A moment bootstrap for the Hubbard model on the kagome lattice at n = 5/6

Spin-½ electrons move on an infinite two-dimensional lattice with sites A, B and C in each cell. Each cell's bonds, with the far end's cell offset in brackets, are A–B, A–C, B–C, B–A(1,0), C–A(0,1), B–C(1,−1). Each site has four bonds.

  H = −Σ_bonds t T_ij + Σ_sites U d_i,

with T_ij = Σ_σ (c†_iσ c_jσ + h.c.), n_i = n_i↑ + n_i↓ and d_i = n_i↑ n_i↓. Here t = 1 and U = 6. There are n = 5/6 electrons per site, or 5/2 per cell, and e is the ground-state energy per site. Which families of operators raise the lower bound on e most?

Bounds on e are rounded outwards (lower ones down, upper ones up). Gaps and percentages come from the rounded bounds.

For any operators O_a, the matrix ⟨O_a† O_b⟩ is positive semidefinite. The expectation values (moments) of a ground state averaged over the symmetries of H obey this. So the least energy of all symmetric moments that do, and that have the given density, is a lower bound, which a sum of squares certifies. Sites are named by position, so B10 is site B of cell (1,0). The equation of motion
  [c↑(A11), H] = −[c↑(B01) + c↑(C10) + c↑(B11) + c↑(C11)] + 6 n↓(A11) c↑(A11)
suggests which O to try.

Positive density matrices on single bonds, kept throughout, give e ≥ −2.5147. At that optimum the amplitudes g = ⟨c†_i↑ c_j↑⟩ around a site have Σg² = 4 × 0.3954² ≈ 0.625, above Pauli's limit ⟨n↑⟩(1 − ⟨n↑⟩) = 0.417 × 0.583 ≈ 0.243. Operators are taken from windows: those of radius 0 to 2, counted in bonds, around the sites A00 B00 hold 2, 7 and 17 sites. Taking as O every c_i and c†_i in the largest window gives −1.7155. That optimum has Σg² = 4 × 0.2266² ≈ 0.205. The site is empty, spin up, spin down or doubly occupied with probabilities 0.183, 0.4005, 0.4005 and 0.016, for which Cauchy–Schwarz allows 0.4005(√0.183 + √0.016)² ≈ 0.123, so no state has these moments. Adding b_iσ = (2n_i,−σ − 1)c_iσ gives −1.2368. With windows of radius 0, 1 and 2 this bound is −2.5147, −1.3045 and −1.2368.

Upper bounds come from trial states. Uncorrelated sites, filled at random so as to minimize just the on-site terms, have energy 0. A Hartree–Fock state (local spins up to 0.29, hardly any net spin) gives e ≤ −0.8339. Separate strips holding 8/9 of the bonds, in matrix-product states of bond dimension 120, give e ≤ −0.9669. A gap is the distance from a lower bound to −0.9669, relative to the energy 0.9669 gained over the uncorrelated sites.

Each round now tries every remaining family and keeps the best. One-site operators fill the window of radius 2, and the others that of radius 1, which has 9 bonds. Here a pair i, j is a bond; l is two bonds from i; ñ_i = n_i − 1; S is the spin. Adjoints and all spin components are included. The 3-site ρ is the density matrix of the sites A00 B00 C00, A01 B01 C10 and A00 B00 A10. A ground state also has ⟨[H, O]⟩ = 0, which is tried for number-conserving O of low degree whose equation needs no new moments. Each entry is the rise of the rounded lower bound, in percent of the distance 0.2699 from −1.2368 to the upper bound, and 0 stands for anything under 0.05.
family | new moments at first | round 1 | round 2 | round 3 | round 4 | round 5 | round 6
{n_i, n_i², S_i, c†_i c_j} | 149 | 0 | 0 | 0 | 0.4 | 0.1 | 0
{c_i c_i, c_i c_j} | 53 | 0 | 0 | 0 | 0 | 0 | 0
ñ_i c_j | 105 | 1.4 | 1.2 | 1.0 | 0.9 | 1.0 | kept
S_i c_j | 132 | 14.4 | kept | kept | kept | kept | kept
c†_i c_j c_j | 106 | 0 | 0.4 | 0.4 | 0.4 | 0.5 | 0.5
S_i S_j | 29 | 0 | 0 | 0 | 0 | 0 | 0
ñ_i ñ_j | 13 | 0 | 0 | 0 | 0 | 0 | 0
{c†_i b_j, b†_i b_j} | 265 | 0 | 0 | 0 | 0 | 0 | 0
S_i b_j | 132 | 3.9 | 3.7 | kept | kept | kept | kept
S_i c_l | 175 | 5.4 | 2.7 | 2.5 | kept | kept | kept
S_i S_l | 35 | 0 | 0 | 0 | 0 | 0 | 0
3-site ρ | 114 | 0 | 0.1 | 1.0 | 1.4 | kept | kept
⟨[H, O]⟩ = 0 | 0 | 0 | 0.1 | 0 | 0 | 0 | 0.1
Once S_i b_j is in, the gain from 3-site ρ grows from 0.1% to 1.0%.

In the ladder each row adds to those above it. The last columns are some uncertified means at one optimum. Sums and limits use their unrounded values.
added | moments | largest matrix | seconds for this solve alone | lower bound | gap | d_i | T_ij | S_i·S_j | Σg² | its Cauchy–Schwarz limit
bonds only | 10 | 4 | <0.1 | −2.5147 | 160% | 0.108 | 1.582 | −0.338 | 0.625 | 0.225
c_i | 23 | 17 | <0.1 | −1.7155 | 77% | 0.016 | 0.906 | −0.476 | 0.205 | 0.123
b_i | 53 | 34 | <0.1 | −1.2368 | 28% | 0.052 | 0.773 | −0.310 | 0.150 | 0.176
S_i c_j | 185 | 52 | 0.2 | −1.1980 | 24% | 0.057 | 0.769 | −0.159 | 0.148 | 0.182
S_i b_j | 403 | 70 | 0.5 | −1.1880 | 23% | 0.060 | 0.774 | −0.154 | 0.150 | 0.185
S_i c_l | 705 | 86 | 1 | −1.1812 | 22% | 0.061 | 0.773 | −0.151 | 0.149 | 0.186
3-site ρ | 775 | 86 | 1 | −1.1774 | 22% | 0.061 | 0.772 | −0.151 | 0.149 | 0.187
ñ_i c_j | 997 | 104 | 2 | −1.1746 | 21% | 0.061 | 0.772 | −0.151 | 0.149 | 0.187
c†_i c_j c_j | 1261 | 122 | 3 | −1.1733 | 21% | 0.061 | 0.771 | −0.152 | 0.148 | 0.187
all the others at once | 2267 | 133 | 10 | −1.1711 | 21% | 0.064 | 0.779 | −0.150 | 0.152 | 0.190
A spin with four neighbours has Σ_j S_i·S_j ≥ −1.5. In the row 'b_i', a site holds a spin with probability 0.730, which allows −1.095, yet the sum is −1.239. The later rows respect this to 0.01.

From the bound −1.1733 after round 6, leaving out c_i costs 0.1204; b_i costs 0.0888; S_i c_j costs 0.0197; S_i b_j costs 0.0092; S_i c_l costs 0.0071; 3-site ρ costs 0.0038; ñ_i c_j costs 0.0028; c†_i c_j c_j costs 0.0013.

The gap 0.2042 of the best bound splits among the terms of H by the difference of their uncertified means:
term | coefficient per site | mean in the bound | in the best trial state | part of the gap
d_i | 6 | 0.0644 | 0.0579 | −0.039
T_ij | −2 | 0.7788 | 0.6571 | 0.243

Result: −1.1711 ≤ e ≤ −0.9669, a gap of 21%. The best mean-field energy found, −0.8339, is too high by 0.1330 to 0.3372.